Young-diagram inequalities for an SU(3) strip with three sites, two triangles and one pendant site per cell

For each n ∈ ℤ, the sites aₙ, bₙ and cₙ have three states (colours), P swaps two sites, and

H = Σₙ [P(aₙ, bₙ) + P(aₙ, cₙ) + P(cₙ, aₙ₊₁) + P(aₙ, aₙ₊₁) + P(cₙ, cₙ₊₁)].

Bound the ground-state energy per cell, e, in exact rationals.

Bounds and percentage ranges are rounded outwards (lower ends down, upper ends up), but values after ≈ are rounded to the nearest. The gap and percentages come from the printed bounds.

Averaged over n, let x = ⟨P(aₙ, bₙ)⟩, y = ⟨P(aₙ, cₙ) + P(cₙ, aₙ₊₁)⟩/2, z = ⟨P(aₙ, aₙ₊₁)⟩ and u = ⟨P(cₙ, cₙ₊₁)⟩, so that e = x + 2y + z + u. A block here is two groups of sites, with one coupling inside each and one between them. The sum P(A) of all swaps in a group equals Σ(column − row) over the boxes of its Young diagram, which has at most three rows and is written by row lengths. The swaps across are P(A; B) = P(A ∪ B) − P(A) − P(B), and α⊗β → γ gives the diagrams of A, B and A ∪ B. A block's lowest level, averaged over its images under the lattice's symmetries, is a linear inequality on the means, and a linear program combines these.

Single bonds give x ≥ −1, y ≥ −1, z ≥ −1 and u ≥ −1, so e ≥ −1 − 2 − 1 − 1 = −5. Such blocks of three gain nothing in x, y, z and u alone.

Blocks of four sites:
- P(c₁, a₃; a₂, c₂) is least for [11]⊗[2] → [211], at −2 + 1 − 1 = −2, tied with [2]⊗[11] → [211] and [2]⊗[2] → [22], so 2y + z + u ≥ −2 (the last optimum had −4).
Then e = x + (2y + z + u) ≥ −1 − 2 = −3. An optimal point is x = −1, y = −1/3, z = −1/2, u = −5/6.

Blocks of five sites:
- P(c₁, b₂, c₂, a₃; a₂) is least for [22]⊗[1] → [221], at −2 − 0 = −2, tied with [31]⊗[1] → [311], so x + 2y + z ≥ −2 (was −13/6).
- P(a₁, c₁, b₂, a₃; a₂) is least for [22]⊗[1] → [221], at −2 − 0 = −2, tied with [31]⊗[1] → [311], so x + y + 2z ≥ −2 (was −7/3).
- P(c₁, a₂, a₃, c₃; c₂) is least for [22]⊗[1] → [221], at −2 − 0 = −2, tied with [31]⊗[1] → [311], so y + u ≥ −1 (was −7/6).
Then e = (1/3)x + (1/3)(x + 2y + z) + (1/3)(x + y + 2z) + (y + u) ≥ −1/3 − 2/3 − 2/3 − 1 = −8/3 ≈ −2.6667. An optimal point is x = −1, y = −1/3, z = −1/3, u = −2/3.

Blocks of six sites:
- P(a₁, c₁, b₂, c₂, a₃; a₂) is least for [32]⊗[1] → [321], at 0 − 2 = −2, tied with [41]⊗[1] → [411], so x + 2y + 2z ≥ −2 (was −7/3).
Then e = (1/2)x + (1/2)(x + 2y + 2z) + (y + u) ≥ −1/2 − 1 − 1 = −5/2 = −2.5. An optimal point is x = −1, y = 0, z = −1/2, u = −1.

All two-group blocks of up to six among seven consecutive sites (ordered a₁, b₁, c₁, a₂, …), with 13 unknowns, stay at −5/2.

From above, take products of antisymmetrized blocks. A swap is −1 inside one, and between blocks its mean is the chance of equal colours. Periods of 1, 2, 3 and 4 cells were searched.
- Single sites, repeated every three cells: give colour 1 to a₁, b₂, c₂, b₃, colour 2 to b₁, c₁, a₃ and colour 3 to a₂, c₃. Then x = 0, y = 0, z = 0 and u = 0, so e ≤ 0.
- Pairs, repeated every four cells: antisymmetrize a₁b₁ in colours {1, 2}, c₁c₂ in colours {1, 3}, a₂b₂ in colours {2, 3}, a₃b₃ in colours {1, 2}, c₃c₄ in colours {2, 3} and a₄b₄ in colours {1, 3}. Then x = −1, y = 1/4, z = 1/4 and u = (−2×1 + 2×1/4)/4 = −3/8, so e ≤ −5/8 = −0.625.
- Up to three sites, repeated every cell: antisymmetrize a₁b₁c₁ in a singlet. Then x = −1, y = (1/3 − 1)/2 = −1/3, z = 1/3 and u = 1/3, so e ≤ −1.

Numerically, weighted clusters of 9 sites certify e ≥ −2.106 (1 s for the best cluster tried), and a matrix-product state of bond dimension 32 certifies e ≤ −1.733 (4 s). The gap between the rational bounds −5/2 and −1 is 1.50, about 44% of the best upper bound's depth below the infinite-temperature energy of 5/3. By the numerical bounds, the rational lower bound's own error is 26 to 52% of that gap.

The matrix-product state has x = −0.557, y = −0.372, z = −0.078 and u = −0.354 (uncertified). Its excess over −5/2, which includes its own error, is the sum of each inequality's slack times its multiplier:

inequality | slack | multiplier | product
x ≥ −1 | 0.443 | 1/2 | 0.222
x + 2y + 2z ≥ −2 | 0.543 | 1/2 | 0.272
y + u ≥ −1 | 0.274 | 1 | 0.274

These products, from the rounded means, add up to 0.768.

With coupling J on the u bonds, e = x + 2y + z + Ju. The inequalities above give:

J | optimal x, y, z, u | e ≥
0 to 1 | −1, −1/2, 0, −1/2 | −2 − (1/2)J
1 to 4 | −1, 0, −1/2, −1 | −3/2 − J